Ge–H stretches of the germyl radical with 2 quanta

In the germyl radical (SMILES [GeH3]), take 3 Ge–H bonds that share their Ge atom, and no other motion. With Δrᵢ a bond's extension and Morse parameters a = 1.47 Å⁻¹, let xᵢ = aᵢΔrᵢ ∈ ℝ, pᵢ = −i∂/∂xᵢ and yᵢ = 1 − exp(−xᵢ). Masses, angles and B3LYP/def2-TZVPP force constants, rounded, give in cm⁻¹

H = 36.6(p₁² + p₂² + p₃²) − 0.35(p₁p₂ + p₁p₃ + p₂p₃) + 29900(y₁² + y₂² + y₃²) − 640(y₁y₂ + y₁y₃ + y₂y₃).

With eigenvalues E₀ ≤ E₁ ≤ … counted by multiplicity, enclose the cluster E₄ to E₉, in which the bonds share 2 quanta. All claims are about this model, not about experiment.

Bounds, including derived ones and the highest Ritz value, are rounded outwards (lower ones down, upper ones up), and the fraction paid for each cross term is rounded up. Percentages come from the printed numbers.

Uncoupled, the Morse levels are 2092.214(v + ½) − 36.6(v + ½)². In products of those states the cluster's diagonal energies are 7073.5 for |200⟩, |020⟩, |002⟩; 7146.0 for |110⟩, |101⟩, |011⟩. Moving one quantum gives elements such as ⟨200|H|110⟩ = −21.1 and ⟨110|H|101⟩ = −15.3; for harmonic bonds 1 and 2 with a single quantum it would be −0.175·28.58 − 320/28.58 = −16.2, where 28.58 is √(29900/36.6). The eigenvalues of this block are the usual local-mode estimate, and are not bounds.

To count levels, pay for each cross term out of its two squares (2|ab| ≤ a² + b²). That leaves 0.99 of the pᵢ² terms and 0.978 of the yᵢ² terms, so H is at least a sum of Morse oscillators with levels 2058.700(v + ½) − 36.234(v + ½)². It gives E₄ ≥ 6960.8, which is 85.6 too low. But it has just 10 states with at most 2 quanta, and the lowest of the others, |003⟩, proves E₁₀ ≥ 8802.1.

That is 1636 above the highest Ritz value in those 10 products, 7166.16, so Temple's inequality, with that Ritz vector's variance, gives E₉ ≥ 7165.89. For the other levels it would divide by spacings inside the cluster. Lehmann's method needs only the outer gap: if (H − λ)(H − 8802.1) is negative on a j-dimensional space, then E_(10−j) > λ. The table gives the distance between Lehmann's and Ritz's bounds before rounding (but with their floating-point margins), for three levels and for the widest in the cluster, which is also given relative to the cluster's spread of 120.

quanta in the basis | functions | E₀ | E₄ | E₉ | widest | widest/spread | time
≤ 2 | 10 | 0.0013 | 0.29 | 0.26 | 0.37 | 0.31% | 50 ms
≤ 4 | 35 | 8.4×10⁻⁶ | 0.023 | 0.014 | 0.023 | 0.019% | 70 ms
≤ 6 | 84 | 1.9×10⁻⁷ | 0.00031 | 0.00012 | 0.00031 | 0.00026% | 100 ms
≤ 8 | 165 | 1.5×10⁻⁷ | 6.2×10⁻⁶ | 2.0×10⁻⁶ | 6.2×10⁻⁶ | 5.2×10⁻⁶% | 400 ms

The best enclosures are 3110.24372 ≤ E₀ ≤ 3110.24373 and the following. The last column is the Ritz state's weight on products with all quanta in one bond, uncertified.

level | enclosure | block's eigenvalue | which is | weight
E₄ | [7046.39766, 7046.39768] | 7046.544 | too high | 0.73
E₅, E₆ | [7069.06593, 7069.06595] | 7069.242 | too high | 0.95
E₇ | [7141.04282, 7141.04283] | 7141.196 | too high | 0.27
E₈, E₉ | [7165.99758, 7165.99759] | 7166.148 | too high | 0.05

The same calculation encloses the lower clusters. The lowest 3 levels of a cluster span [46.069, 46.070] with 1 quantum and [22.668, 22.669] with 2. So for these Ge–H bonds the span provably shrinks from 1 to 2 quanta.

Gaps and ratios use the printed bounds unless stated. Intermediate decimals and uncertified values are each rounded from full precision.